Is the CCSD density matrix that of any state? Hypofluorous acid (HOF) with F–O–H at 75°, (10e, 7o)

The model geometry is Cs, with these bond lengths in Å: O–F 1.40; O–H 0.97. Angle: H–O–F 99°. From there the angle F–O–H is set to 75°. H is the Coulomb Hamiltonian of 10 electrons in the 7 natural orbitals of a ¹A′ CASSCF/cc-pVDZ solution, with 4 inner orbitals (4 a′) kept full. This finite model is defined by its integrals in double precision, and its lower bounds say nothing about the continuum.

Orbitals (Cs labels; main atomic weights):
1 (a″): π(O–F); F 2p 71%, O 2p 29%
2 (a″): π*(O–F); O 2p 71%, F 2p 29%
3 (a′): on O; O 2s 80%
4 (a′): σ(O–H); O 2p 69%, H 1s 25%
5 (a′): σ(O–F); F 2p 56%, O 2p 41%
6 (a′): σ*(O–F); O 2p 54%, F 2p 37%
7 (a′): σ*(O–H); H 1s 60%, O 2p 20%, non-valence 11%

The determinant Φ with occupations |2222200⟩ lies at −174.7176 hartree. E is H's lowest singlet eigenvalue, in millihartree (mEh) from there, and −E will be called the correlation energy. Which positivity conditions do the CCSD moments break, and does that take the CCSD energy below E?

Energy bounds are rounded outwards (lower ones down, upper ones up), and the Hartree–Fock, MP2, CCSD and CCSD(T) energies towards E. The bounds' gaps, and the percentages that follow, come from the printed numbers.

⟨H⟩ is linear in the one- and two-electron density matrices (the moments), so its minimum under conditions that every state obeys is a lower bound, here certified in interval arithmetic. The minimizing moments are called the optimum. With annihilators a, occupations n = a†a and their total N, ⟨B†B⟩ ≥ 0 for any linear combination B of monomials aa (D), a†a† (Q) or a†a (G). For aaa (T1) or a†aa (T2), the three-electron terms cancel in ⟨B†B + BB†⟩ ≥ 0. The moments are spin-invariant, and obey the sum rules ⟨X(N − 10)⟩ = ⟨XS_z⟩ = 0 for X = 1 or a†a.

Full CI (106 ¹A′ functions) gives a state Ψ with the leading weights |2222200⟩ 0.947, |2222020⟩ 0.036, |2220202⟩ 0.0086, |2221111⟩ 0.0045, |2202220⟩ 0.00098, |2022220⟩ 0.00081. Ψ proves E ≤ −89.109 and is numerically exact, so a lower bound's gap to that is its own slack. MP2, CCSD (iterated from the CISD amplitudes) and CCSD(T) are floating-point values for the same H, on the restricted Hartree–Fock solution that Φ relaxes to. Its HOMO–LUMO gap is 0.82 hartree. In mEh from Φ, it lies at −0.928, MP2 at −65.138, CCSD at −88.376 and CCSD(T) at −88.848.

The CCSD moments are symmetrized matrix elements between its left (Λ) and right states. They obey the sum rules and give its energy, but since the two states differ, squares need not be positive. Like the optima, they are uncertified. In this selection, n with no arrow counts both spins.
rounded mean of | Ψ | CCSD | DQG+T1+T2 | DQG
n₁ | 2.000 | 2.000 | 2.000 | 1.999
n₂ | 1.998 | 1.998 | 1.998 | 1.997
n₃ | 1.997 | 1.997 | 1.997 | 1.997
n₄ | 1.976 | 1.977 | 1.976 | 1.974
n₅ | 1.921 | 1.922 | 1.921 | 1.918
n₆ | 0.084 | 0.082 | 0.084 | 0.088
n₇ | 0.025 | 0.024 | 0.025 | 0.027
a†₆↑a†₆↓a₅↓a₅↑ | −0.188 | −0.186 | −0.188 | −0.192
a†₇↑a†₇↓a₄↓a₄↑ | −0.095 | −0.095 | −0.095 | −0.099
a†₆↑a†₆↓a₃↓a₃↑ | −0.031 | −0.031 | −0.031 | −0.033

An eigenvalue is the least value of a condition's mean square over B with coefficients of norm 1. For the CCSD moments:
condition | eigenvalue | its operator B
D | −0.00005 | 0.93 a₇↓a₇↑ − 0.22 a₆↓a₆↑ − 0.19 a₇↓a₆↑ + 0.19 a₇↑a₆↓ + …
Q | −0.00007 | 0.69 a†₅↑a†₅↓ − 0.68 a†₄↑a†₄↓ + 0.13 a†₆↑a†₆↓ + 0.12 a†₄↑a†₅↓ − 0.12 a†₄↓a†₅↑ + …
G | −0.00010 | 0.59 a†₄↑a₇↑ + 0.59 a†₄↓a₇↓ + 0.37 a†₅↑a₆↑ + 0.37 a†₅↓a₆↓ + …
T1 | −0.00004 | 0.67 a₇↑a₆↓a₃↑ − 0.65 a₇↓a₆↑a₃↑ − 0.20 a₇↓a₇↑a₃↑ + 0.20 a₇↓a₆↑a₄↑ − 0.12 a₇↑a₆↓a₄↑ + …
T2 | −0.00015 | 0.54 n₆↓a₆↑ − 0.39 n₅↓a₆↑ − 0.28 n₅↑a₆↑ + 0.24 a†₆↓a₅↓a₅↑ − 0.24 a†₄↑a₇↑a₅↑ + …

CCSD violates D, for example on orbitals 3 [on O], 4 [σ(O–H)], 5 [σ(O–F)], 6 [σ*(O–F)] and 7 [σ*(O–H)]. Take B₁ = a₅↑a₃↑, B₂ = a₅↑a₄↑ and B₃ = a₇↑a₆↑.
rounded mean of | Ψ | CCSD
B₁†B₁ = n₃↑n₅↑ | 0.958985 | 0.959905
B₂†B₂ = n₄↑n₅↑ | 0.949594 | 0.950125
B₃†B₃ = n₆↑n₇↑ | 0.001321 | 0.000646
B₁†B₂ = n₅↑a†₃↑a₄↑ | −0.000142 | −0.000155
B₁†B₃ = a†₃↑a†₅↑a₇↑a₆↑ | 0.005365 | 0.005270
B₂†B₃ = a†₄↑a†₅↑a₇↑a₆↑ | −0.025310 | −0.024402
For B = B₁ − 4B₂ − 147B₃, the last column gives ⟨B†B⟩ = 0.959905 + 16×0.950125 + 21609×0.000646 + 8×0.000155 − 294×0.005270 − 1176×0.024402 = −0.123573, against 13.357244 in Ψ.

CCSD violates Q, for example on orbitals 4 [σ(O–H)], 5 [σ(O–F)], 6 [σ*(O–F)] and 7 [σ*(O–H)]. Take B₁ = a†₆↑a†₇↑ and B₂ = a†₄↑a†₅↑.
rounded mean of | Ψ | CCSD
B₁†B₁ = (1−n₆↑)(1−n₇↑) = 1 − n₆↑ − n₇↑ + n₆↑n₇↑ | 0.947194 | 0.947771
B₂†B₂ = (1−n₄↑)(1−n₅↑) = 1 − n₄↑ − n₅↑ + n₄↑n₅↑ | 0.001241 | 0.000616
B₁†B₂ = a₇↑a₆↑a†₄↑a†₅↑ = a†₄↑a†₅↑a₇↑a₆↑ | −0.025310 | −0.024402
In the last column the cross term's size exceeds the Cauchy–Schwarz limit √(0.947771×0.000616) = 0.024163. For B = B₁ + 36B₂, ⟨B†B⟩ = 0.947771 + 1296×0.000616 − 72×0.024402 = −0.010837, against 0.733210 in Ψ.

CCSD violates T1, for example on orbitals 3 [on O], 4 [σ(O–H)], 5 [σ(O–F)], 6 [σ*(O–F)] and 7 [σ*(O–H)]. Take B₁ = a₅↑a₄↑a₃↑ and B₂ = a₇↑a₆↑a₃↑ (braces are anticommutators).
rounded mean of | Ψ | CCSD
{B₁†, B₁} = n₃↑n₄↑n₅↑ + (1−n₃↑)(1−n₄↑)(1−n₅↑) = 1 − n₃↑ − n₄↑ − n₅↑ + n₃↑n₄↑ + n₃↑n₅↑ + n₄↑n₅↑ | 0.948301 | 0.948831
{B₂†, B₂} = n₃↑n₆↑n₇↑ + (1−n₃↑)(1−n₆↑)(1−n₇↑) | 0.001264 | 0.000616
{B₁†, B₂} = [n₃↑ + (1−n₃↑)]a†₄↑a†₅↑a₇↑a₆↑ = a†₄↑a†₅↑a₇↑a₆↑ | −0.025310 | −0.024402
In the last column the cross term's size exceeds the Cauchy–Schwarz limit √(0.948831×0.000616) = 0.024176. For B = B₁ + 36B₂, ⟨B†B + BB†⟩ = 0.948831 + 1296×0.000616 − 72×0.024402 = −0.009777, against 0.764125 in Ψ.

The lower bounds L are:
conditions | L | gap over −E | seconds
DQ | −210.617 | 136% | 0.2
DQG | −92.549 | 3.9% | 0.4
DQG+T1 | −91.144 | 2.3% | 0.6
DQG+T1+T2 | −89.194 | 0.095% | 3.4
Each comes with an identity ⟨H⟩ − L = a sum of squares, which holds for any moments that obey the sum rules. Split by condition, the certificates found give, in mEh:
certificate | moments | D | Q | G | T1 | T2 | rounding | ⟨H⟩ − L
DQ | Ψ | 17.394 | 104.114 | – | – | – | 0.000 | 121.508
DQ | CCSD | 17.319 | 104.923 | – | – | – | −0.001 | 122.241
DQG | Ψ | 0.106 | 0.669 | 2.664 | – | – | 0.001 | 3.440
DQG | CCSD | 0.104 | 0.763 | 3.306 | – | – | 0.000 | 4.173
DQG+T1 | Ψ | 0.000 | 0.385 | 1.195 | 0.454 | – | 0.001 | 2.035
DQG+T1 | CCSD | 0.000 | 0.460 | 1.842 | 0.466 | – | 0.000 | 2.768
DQG+T1+T2 | Ψ | 0.000 | 0.003 | 0.000 | 0.000 | 0.082 | 0.000 | 0.085
DQG+T1+T2 | CCSD | 0.000 | 0.016 | 0.000 | 0.001 | 0.802 | −0.001 | 0.818

CCSD is at least 0.733 mEh above E (about 0.82% of −E), although no state has its moments. CCSD(T) is at least 0.261 mEh above E (about 0.29% of −E). MP2 is at least 23.971 mEh above E (about 27% of −E).